Handy–Bessis bounds for the potential 0.25x⁴ − 6x² on x > 0

A particle is held in x > 0 by a hard wall, where ψ = 0. It has H = p² + V, with V = 0.25x⁴ − 6x² and ħ = 2m = 1. Bound the lowest level, E₀.

Bounds, including derived ones, are rounded outwards (lower ones down, upper ones up). Widths and widening factors come from the printed numbers.

The lowest state has no node, so μₜ = ∫xᵗψ dx are the moments of a positive measure. For a test function h, (H − E)h = R with
  R = −h″ + (0.25x⁴ − 6x² − E)h.
At E = E₀, ∫Rψ dx = −σh(0), where σ = |ψ′| at x = 0. Taking h = xᵗ gives
  0.25μₜ₊₄ − 6μₜ₊₂ − Eμₜ − t(t − 1)μₜ₋₂ + σδₜ₀ = 0
With μ₀ = 1, in terms of E, μ₁, μ₂, μ₃ and μ₄,
  σ = E + 6μ₂ − 0.25μ₄
  μ₅ = 4Eμ₁ + 24μ₃
  μ₆ = 8 + 4Eμ₂ + 24μ₄
  μ₇ = 24μ₁ + 96Eμ₁ + 576μ₃ + 4Eμ₃

Their Hankel matrix must be positive, also when weighted by x. For instance,
  μ₃μ₅ − μ₄² = 4Eμ₁μ₃ + 24μ₃² − μ₄² ≥ 0
  μ₄μ₆ − μ₅² = 8μ₄ − 16E²μ₁² − 192Eμ₁μ₃ + 4Eμ₂μ₄ − 576μ₃² + 24μ₄² ≥ 0
Where that fails, some h has R > 0 and is not negative at a wall, which the integral above forbids at E₀. At E = −34.4,
  h = x⁴ − 14x³ + 70x² − 147.3x + 112.4
  h″ = 12x² − 84x + 140
  R = 0.25x⁸ − 3.5x⁷ + 11.5x⁶ + 47.175x⁵ − 357.5x⁴ + 402.2x³ + 1721.6x² − 4983.12x + 3726.56
R is positive for x > 0, with minimum 0.31 at x ≈ 3.45. As h > 0 too, the local energy E + R/h exceeds E, and E₀ > −34.4 (Barta).
At E = −30,
  h = x⁶ − 21x⁵ + 178x⁴ − 778x³ + 1851x² − 2286x + 1156.5
  h″ = 30x⁴ − 420x³ + 2136x² − 4668x + 3702
  R = 0.25x¹⁰ − 5.25x⁹ + 38.5x⁸ − 68.5x⁷ − 575.25x⁶ + 3466.5x⁵ − 5506.875x⁴ − 9204x³ + 46455x² − 63912x + 30993
R is positive for x > 0, with minimum 0.49 at x ≈ 4.06. Here h(0) = 1156.5, and h changes sign at x ≈ 2.55 and 4.36. Kept only where h < 0, so that hR < 0, the test function is a trial state of energy below E, so E₀ < −30.
The table has the best bounds found as more moments are used, each with an exactly checked h. Diagonalization guides the search for E. The interval's width is relative to the first excitation energy, E₁ − E₀ ≈ 6.66.

moments up to | matrix size | E₀ | width | seconds
x⁴ | 3 | ≥ −36.1 | — | 0.03
x⁶ | 4 | ≥ −36.1 | — | 0.04
x⁸ | 5 | ≥ −33.9 | — | 0.05
x¹⁰ | 6 | [−33.8, −31.0] | 0.42 | 0.05
x¹² | 7 | [−33.02, −31.6] | 0.21 | 0.04
x¹⁴ | 8 | [−32.85, −32.26] | 0.089 | 0.05
x¹⁶ | 9 | [−32.72, −32.47] | 0.038 | 0.06
x²⁰ | 11 | [−32.613, −32.565] | 0.0072 | 0.08
x²⁴ | 13 | [−32.5830, −32.5769] | 9.2×10⁻⁴ | 0.1
x²⁸ | 15 | [−32.57914, −32.57850] | 9.6×10⁻⁵ | 0.2
x³² | 17 | [−32.578798, −32.578731] | 1.0×10⁻⁵ | 0.4
x⁴⁰ | 21 | [−32.57876634, −32.57876573] | 9.2×10⁻⁸ | 0.8

With moments up to x¹⁴: leaving out the matrix weighted by x widens the interval to [−34.0, −28.8], by a factor of 8.8. Leaving out the sign of σ widens the interval to [−32.85, −31.8], by a factor of 1.8. Any positive factor may multiply both the measure and the test function, which changes the recursion. With moments up to x¹⁴, and factors scaled to the diagonalized state's size:

factor | E₀ | width
exp(−0.2x) | [−32.80, −32.15] | 0.098
exp(−0.5x) | [−32.77, −32.0] | 0.12
exp(−x) | [−32.97, −32.12] | 0.13
exp(−0.03x²) | [−32.78, −32.20] | 0.087
exp(−0.07x²) | [−32.72, −32.17] | 0.083
exp(−0.2x²) | [−32.85, −32.43] | 0.063

With the factor exp(−0.2x²),
  R = −h″ + 0.8xh′ + (0.25x⁴ − 6.16x² + 0.4 − E)h
  0.25μₜ₊₄ − 6.16μₜ₊₂ + [0.4(2t + 1) − E]μₜ − t(t − 1)μₜ₋₂ + σδₜ₀ = 0
At E = −33.6,
  h = x⁶ − 18x⁵ + 130x⁴ − 484x³ + 989x² − 1062x + 473.45
  h′ = 6x⁵ − 90x⁴ + 520x³ − 1452x² + 1978x − 1062
  h″ = 30x⁴ − 360x³ + 1560x² − 2904x + 1978
  R = 0.25x¹⁰ − 4.5x⁹ + 26.34x⁸ − 10.12x⁷ − 514.75x⁶ + 2031.94x⁵ − 1167.8775x⁴ − 10715.68x³ + 30731.948x² − 34053.6x + 14119.3
R is positive for x > 0, with minimum 0.24 at x ≈ 3.53. Also h > 0, so E₀ > −33.6.
At E = −31.5,
  h = x⁸ − 25x⁷ + 260x⁶ − 1465x⁵ + 4890x⁴ − 9922x³ + 11994x² − 7954x + 2259
  h′ = 8x⁷ − 175x⁶ + 1560x⁵ − 7325x⁴ + 19560x³ − 29766x² + 23988x − 7954
  h″ = 56x⁶ − 1050x⁵ + 7800x⁴ − 29300x³ + 58680x² − 59532x + 23988
  R = 0.25x¹² − 6.25x¹¹ + 58.84x¹⁰ − 212.25x⁹ − 340.8x⁸ + 5606.4x⁷ − 17637.9x⁶ + 7587.52x⁵ + 90520.71x⁴ − 262027.96x³ + 329203.56x² − 200563.8x + 48074.1
R is positive for x > 0, with minimum 1.5 at x ≈ 3.00. Here h(0) = 2259, and h changes sign at x ≈ 2.42 and 4.42, so E₀ < −31.5.

moments up to | E₀ with this factor | width | seconds
x⁴ | ≥ −37.6 | — | 0.03
x⁶ | ≥ −34.7 | — | 0.04
x⁸ | [−34.7, −29.0] | 0.86 | 0.06
x¹⁰ | [−33.4, −29.9] | 0.53 | 0.07
x¹² | [−32.98, −31.8] | 0.18 | 0.05
x¹⁴ | [−32.85, −32.43] | 0.063 | 0.07
x¹⁶ | [−32.627, −32.44] | 0.028 | 0.1
x²⁰ | [−32.592, −32.568] | 0.0036 | 0.1
x²⁴ | [−32.5807, −32.5780] | 4.1×10⁻⁴ | 0.1
x²⁸ | [−32.57895, −32.57870] | 3.8×10⁻⁵ | 0.2
x³² | [−32.578776, −32.578758] | 2.7×10⁻⁶ | 0.4
x⁴⁰ | [−32.57876615, −32.57876604] | 1.7×10⁻⁸ | 0.8

E₀ is concave in the coefficient of x² in V, with slope ⟨x²⟩. The same method gives E₀ ≥ −33.4030014 at −6.07 and E₀ ≥ −31.7644618 at −5.93. The chords to E₀ ≤ −32.57876604 at −6 put ⟨x²⟩ in [11.63, 11.78], and diagonalization gives 11.70.

Let E* be the lowest level for V = 0.25x⁴ − 3x². With test functions exp(−0.2x²) h,
  R = −h″ + 0.8xh′ + (0.25x⁴ − 3.16x² + 0.4 − E)h
  0.25μₜ₊₄ − 3.16μₜ₊₂ + [0.4(2t + 1) − E]μₜ − t(t − 1)μₜ₋₂ + σδₜ₀ = 0
  σ = −0.4 + E + 3.16μ₂ − 0.25μ₄
  μ₅ = −4.8μ₁ + 4Eμ₁ + 12.64μ₃
  μ₆ = 8 − 8μ₂ + 4Eμ₂ + 12.64μ₄
At E = −8.2,
  h = x² − 2x + 1.5
  h′ = 2x − 2
  h″ = 2
  R = 0.25x⁶ − 0.5x⁵ − 2.785x⁴ + 6.32x³ + 5.46x² − 18.8x + 10.9
R is positive for x > 0, with minimum 0.14 at x ≈ 2.44. Also h > 0, so E* > −8.2.
At E = −4,
  h = x⁴ − 5x³ + 7x² − 6x + 3.3
  h′ = 4x³ − 15x² + 14x − 6
  h″ = 12x² − 30x + 14
  R = 0.25x⁸ − 1.25x⁷ − 1.41x⁶ + 14.3x⁵ − 13.695x⁴ − 15.04x³ + 19.572x² − 1.2x + 0.52
R is positive for x > 0, with minimum 0.12 at x ≈ 1.42. Here h(0) = 3.3, and h changes sign at x ≈ 1.09 and 3.36, so E* < −4.
Moments up to x⁴⁰ put E* in [−6.64062824, −6.64062823], and E* − E₀ in [25.93813780, 25.93813792].